XY network of seven spins with a mode that stretches one bond and shortens another

With Pauli matrices X, Y, Z, and no cut-off on the quanta, whose energy is the unit,
H = h + a†a + gV(a + a†), g = 0.4,
h = 0.5(Z₁ + Z₂ + Z₃ + Z₄ + Z₅ + Z₆ + Z₇) + 0.5(X₁X₂ + Y₁Y₂ + X₁X₆ + Y₁Y₆ + X₂X₃ + Y₂Y₃ + X₂X₇ + Y₂Y₇ + X₃X₄ + Y₃Y₄ + X₄X₅ + Y₄Y₅ + X₅X₆ + Y₅Y₆ + X₅X₇ + Y₅Y₇),
V = X₂X₃ + Y₂Y₃ − X₃X₄ − Y₃Y₄.
Enclose the lowest energy E.

Bounds are rounded outwards (lower ones down, upper ones up). Gaps come from the printed numbers.

h has the lowest level −5.108. With |A|² = A†A, dropping |a + gV|² leaves h − 0.16V² ≥ −5.769, where
V² = 4 − 2(Z₂Z₃ + X₂X₄ + Y₂Y₄ + Z₃Z₄).
The bound ignores the commutators
C = [h, V] = i(X₁Z₂Y₃ − Y₁Z₂X₃ − Z₂X₃Y₇ + Z₂Y₃X₇ + X₃Z₄Y₅ − Y₃Z₄X₅) − 2i(X₂Z₃Y₄ − Y₂Z₃X₄),
D = [V, C] = −2(X₁X₂ + Y₁Y₂ + X₂X₇ + Y₂Y₇ + X₄X₅ + Y₄Y₅) − 4(X₂X₃ + Y₂Y₃ + X₃X₄ + Y₃Y₄) + 2(X₁Z₂Z₃X₄ + Y₁Z₂Z₃Y₄ + X₂Z₃Z₄X₅ + Y₂Z₃Z₄Y₅ + Z₂Z₃X₄X₇ + Z₂Z₃Y₄Y₇),
C†C = 14 − 2(Z₁Z₃ − X₁X₇ − Y₁Y₇ + Z₃Z₅ + Z₃Z₇) − 8Z₂Z₄ + 4(X₁X₂X₃X₄ + X₁Y₂X₃Y₄ + Y₁X₂Y₃X₄ + Y₁Y₂Y₃Y₄ + X₂X₃X₄X₅ + X₂Y₃X₄Y₅ + Y₂X₃Y₄X₅ + Y₂Y₃Y₄Y₅ + X₂X₃X₄X₇ + X₂Y₃X₄Y₇ + Y₂X₃Y₄X₇ + Y₂Y₃Y₄Y₇) − 2(X₁Z₂Z₄X₅ + Y₁Z₂Z₄Y₅ + Z₂Z₄X₅X₇ + Z₂Z₄Y₅Y₇).

Eigenstates have ⟨[H, Va]⟩ = ⟨(C − V)a − gV²⟩ = 0. Adding cg times this and its adjoint turns the square into |a + g(1 − c)V − gcC|², and leaves h − g²[(1 + c²)V² − c(1 − c)D + c²C†C]. Its lowest level, a lower bound on E for any c, is at least −5.607 at c = 0.1, −5.568 at 0.15, −5.557 at 0.2, −5.574 at 0.25 and −5.618 at 0.3 (near the best of eleven values tried, 50 ms in all). For c = 0.2 the operator is
h − 0.1664V² + 0.0256D − 0.0064C†C = −0.7552 + 0.5(Z₁ + Z₂ + Z₃ + Z₄ + Z₅ + Z₆ + Z₇) + 0.4488(X₁X₂ + Y₁Y₂ + X₂X₇ + Y₂Y₇ + X₄X₅ + Y₄Y₅) + 0.0128(Z₁Z₃ − X₁X₇ − Y₁Y₇ + Z₃Z₅ + Z₃Z₇) + 0.5(X₁X₆ + Y₁Y₆ + X₅X₆ + Y₅Y₆ + X₅X₇ + Y₅Y₇) + 0.3976(X₂X₃ + Y₂Y₃ + X₃X₄ + Y₃Y₄) + 0.3328(Z₂Z₃ + X₂X₄ + Y₂Y₄ + Z₃Z₄) + 0.0512Z₂Z₄ − 0.0256(X₁X₂X₃X₄ + X₁Y₂X₃Y₄ + Y₁X₂Y₃X₄ + Y₁Y₂Y₃Y₄ + X₂X₃X₄X₅ + X₂Y₃X₄Y₅ + Y₂X₃Y₄X₅ + Y₂Y₃Y₄Y₅ + X₂X₃X₄X₇ + X₂Y₃X₄Y₇ + Y₂X₃Y₄X₇ + Y₂Y₃Y₄Y₇) + 0.0512(X₁Z₂Z₃X₄ + Y₁Z₂Z₃Y₄ + X₂Z₃Z₄X₅ + Y₂Z₃Z₄Y₅ + Z₂Z₃X₄X₇ + Z₂Z₃Y₄Y₇) + 0.0128(X₁Z₂Z₄X₅ + Y₁Z₂Z₄Y₅ + Z₂Z₄X₅X₇ + Z₂Z₄Y₅Y₇).

The adiabatic bound works with the coordinate q = (a + a†)/2 instead. The zero-point energy of an oscillator of frequency κ gives a†a ≥ (1 − κ²)q² − (1 − κ)/2, and what is left can be minimized at each q. The lowest level of h + 0.8qV is concave in q, so it lies above its chords, and its slope is at most 2.32 in size. At q = −1.4, −1.2, …, 1.4 it is at least −6.879, −6.467, −6.067, −5.69, −5.387, −5.192, −5.099, −5.108, −5.213, −5.398, −5.649, −5.95, −6.287, −6.651, −7.033. With κ = 0.3 the worst piece is −4.602 − 1.685q + 0.91q² − 0.35, at q ≈ 0.926, so E ≥ −5.733. A finer and wider grid gives −5.729 at κ = 0.3, and a coherent state at q = 0.8 gives E ≤ −5.309.

Ritz gives −5.310 with 1 quantum, −5.388 with 2, −5.4318 with 4 and −5.4356015 with 8. From below, E ≥ x if every 128×128 pivot Fₙ = h + n − x − (n + 1)g²VFₙ₊₁⁻¹V is positive, where a completed square shows Fₙ ≥ n/2 for large n. With that and Ritz at 18 quanta, E is in [−5.4356047, −5.4356046] (0.4 s). Relative to the shift from h's level (≈ 0.328) the gaps are 102% (square), 37% (commutator) and 89% (adiabatic).

uncertified means | h | V² | D | C†C
lowest level at c = 0 | −4.97 | 4.97 | 13.85 | 15.70
at c = 0.2 | −4.93 | 5.16 | 12.86 | 14.97
Ritz state, with ⟨a†a⟩ ≈ 0.44 | −4.78 | 5.13 | 11.36 | 16.90

As g varies, with the lower bounds on the left:
g | square | commutator (c) | adiabatic (κ) | E | coherent state
0.1 | −5.141 | −5.128 (0.2) | −5.165 (0.93) | [−5.121, −5.120] | −5.109
0.2 | −5.247 | −5.193 (0.2) | −5.268 (0.75) | [−5.163, −5.162] | −5.115
0.3 | −5.446 | −5.322 (0.2) | −5.432 (0.55) | [−5.250, −5.249] | −5.141
0.4 | −5.769 | −5.557 (0.2) | −5.729 (0.3) | [−5.436, −5.435] | −5.309
0.6 | −6.928 | −6.662 (0.15) | −7.014 (0.1) | [−6.567, −6.566] | −6.537
0.8 | −8.882 | −8.714 (0.1) | −9.130 (0.05) | [−8.652, −8.651] | −8.642